A perturbation series with a proved remainder for a hindered plane rotor

(a) A plane rotor has H = −d²/dθ² + V with V = gP and P = 6 cos θ − cos 3θ, on 2π-periodic functions and in units of its rotational constant. E₀ is its lowest energy. Enclose E₀ for every g ≥ 0.
(b) As in (a), with P = (3/2) cos θ − (1/2) cos 3θ.
(c) As in (a), with P = 2 cos θ − cos 3θ.

Bounds are rounded outwards (lower ones down, upper ones up). Percentage gaps come from the rounded numbers as printed.

(a) The ground state has no node, so work among states even in θ. Put c = cos θ ∈ [−1, 1].

For W = w(c) sin θ, E₀ lies between the extremes of the local energy of exp(−∫W), U = V + W′ − W², where W′ = cw − (1 − c²)dw/dc. Expand W = gW₁ + g²W₂, and make U constant order by order. At order k, Wₖ′ must be a source's mean minus that source, where ⟨cⁿ⁺²⟩/⟨cⁿ⟩ = (n + 1)/(n + 2) and odd moments vanish.

Order 1. The source is P = 9c − 4c³, with mean 0. So W₁′ = 4c³ − 9c and W₁ = (4c²/3 − 19/3) sin θ.

Order 2. The source is −W₁² = 16c⁶/9 − 56c⁴/3 + 57c² − 361/9, with mean 5/9 − 7 + 57/2 − 361/9 = −325/18. So W₂′ = −16c⁶/9 + 56c⁴/3 − 57c² + 397/18 and W₂ = (−8c⁵/27 + 116c³/27 − 397c/18) sin θ.

What remains is U = −325g²/18 + g³A − g⁴W₂², with A = −2W₁W₂ = −64c⁹/81 + 16c⁷ − 1156c⁵/9 + 31801c³/81 − 7543c/27. Now
  A + 637/6 = (c − 1/2)²[(c + 1)[(1 − c)[(c + 1)[(c + 1)(1 − c)[(64/81)(c + 1)(1 − c) + 352/27] + (796/9 − 16c/81)] + 284/81] + 1792/9] + 238/9] + (70/3)(1 − c) ≥ 0
  637/6 − A = (c + 1/2)²[(1 − c)[(c + 1)[(1 − c)[(c + 1)(1 − c)[(64/81)(c + 1)(1 − c) + 352/27] + (16c/81 + 796/9)] + 284/81] + 1792/9] + 238/9] + (70/3)(c + 1) ≥ 0
and as |cⁿ sin θ| ≤ √(nⁿ/(n + 1)ⁿ⁺¹), |W₂| ≤ (1/54)(50√5/27 + 87√3/2 + 1191/2) ≤ √(1563/10). So
  −325g²/18 − 637g³/6 − 1563g⁴/10 ≤ E₀ ≤ 637g³/6 − 325g²/18

At three couplings, the last bounds on E₀ and their gap as a share of the second-order term are
g | lower | upper | numerical (uncertified) | size of that term | gap
1/256 | −0.0002819 | −0.0002691 | −0.0002754 | 0.000276 | 4.6%
1/64 | −0.00483 | −0.00400 | −0.00439 | 0.00441 | 19%
1/16 | −0.099 | −0.044 | −0.067 | 0.0705 | 78%

(b) Order 1. The source is P = 3c − 2c³, with mean 0. So W₁′ = 2c³ − 3c and W₁ = (2c²/3 − 5/3) sin θ.

Order 2. The source is −W₁² = 4c⁶/9 − 8c⁴/3 + 5c² − 25/9, with mean 5/36 − 1 + 5/2 − 25/9 = −41/36. So W₂′ = −4c⁶/9 + 8c⁴/3 − 5c² + 59/36 and W₂ = (−2c⁵/27 + 31c³/54 − 59c/36) sin θ.

What remains is U = −41g²/36 + g³A − g⁴W₂², with A = −2W₁W₂ = −8c⁹/81 + 10c⁷/9 − 46c⁵/9 + 1549c³/162 − 295c/54. Now
  A + 7/4 = (c − 1/2)²[(c + 1)[(1 − c)[(c + 1)[(c + 1)(1 − c)[(8/81)(c + 1)(1 − c) + 20/27] + (23/9 − 2c/81)] + 35/162] + 97/36] + 133/192] + (121/576)(c + 1/22)² ≥ 0
  7/4 − A = (c + 1/2)²[(1 − c)[(c + 1)[(1 − c)[(c + 1)(1 − c)[(8/81)(c + 1)(1 − c) + 20/27] + (2c/81 + 23/9)] + 35/162] + 97/36] + 133/192] + (121/576)(c − 1/22)² ≥ 0
and as |cⁿ sin θ| ≤ √(nⁿ/(n + 1)ⁿ⁺¹), |W₂| ≤ (1/108)(25√5/27 + 93√3/8 + 177/2) ≤ √(11/10). So
  −41g²/36 − 7g³/4 − 11g⁴/10 ≤ E₀ ≤ 7g³/4 − 41g²/36

At three couplings, the last bounds on E₀ and their gap as a share of the second-order term are
g | lower | upper | numerical (uncertified) | size of that term | gap
1/64 | −0.0002848 | −0.0002713 | −0.0002780 | 0.000278 | 4.9%
1/16 | −0.00490 | −0.00402 | −0.00443 | 0.00445 | 20%
1/4 | −0.103 | −0.043 | −0.067 | 0.0712 | 84%

(c) Order 1. The source is P = 5c − 4c³, with mean 0. So W₁′ = 4c³ − 5c and W₁ = (4c²/3 − 7/3) sin θ.

Order 2. The source is −W₁² = 16c⁶/9 − 8c⁴ + 35c²/3 − 49/9, with mean 5/9 − 3 + 35/6 − 49/9 = −37/18. So W₂′ = −16c⁶/9 + 8c⁴ − 35c²/3 + 61/18 and W₂ = (−8c⁵/27 + 44c³/27 − 61c/18) sin θ.

What remains is U = −37g²/18 + g³A − g⁴W₂², with A = −2W₁W₂ = −64c⁹/81 + 176c⁷/27 − 604c⁵/27 + 2629c³/81 − 427c/27. Now
  A + 91/18 = (c − 1/2)²[(c + 1)[(1 − c)[(c + 1)[(c + 1)(1 − c)[(64/81)(c + 1)(1 − c) + 32/9] + (76/9 − 16c/81)] + 92/81] + 136/27] + 34/27] + 20c²/9 ≥ 0
  91/18 − A = (c + 1/2)²[(1 − c)[(c + 1)[(1 − c)[(c + 1)(1 − c)[(64/81)(c + 1)(1 − c) + 32/9] + (16c/81 + 76/9)] + 92/81] + 136/27] + 34/27] + 20c²/9 ≥ 0
and as |cⁿ sin θ| ≤ √(nⁿ/(n + 1)ⁿ⁺¹), |W₂| ≤ (1/54)(50√5/27 + 33√3/2 + 183/2) ≤ √(53/10). So
  −37g²/18 − 91g³/18 − 53g⁴/10 ≤ E₀ ≤ 91g³/18 − 37g²/18

At three couplings, the last bounds on E₀ and their gap as a share of the second-order term are
g | lower | upper | numerical (uncertified) | size of that term | gap
1/64 | −0.000522 | −0.000482 | −0.000502 | 0.000502 | 8.0%
1/16 | −0.00935 | −0.00679 | −0.00797 | 0.00803 | 32%
1/4 | −0.229 | −0.049 | −0.116 | 0.128 | 141%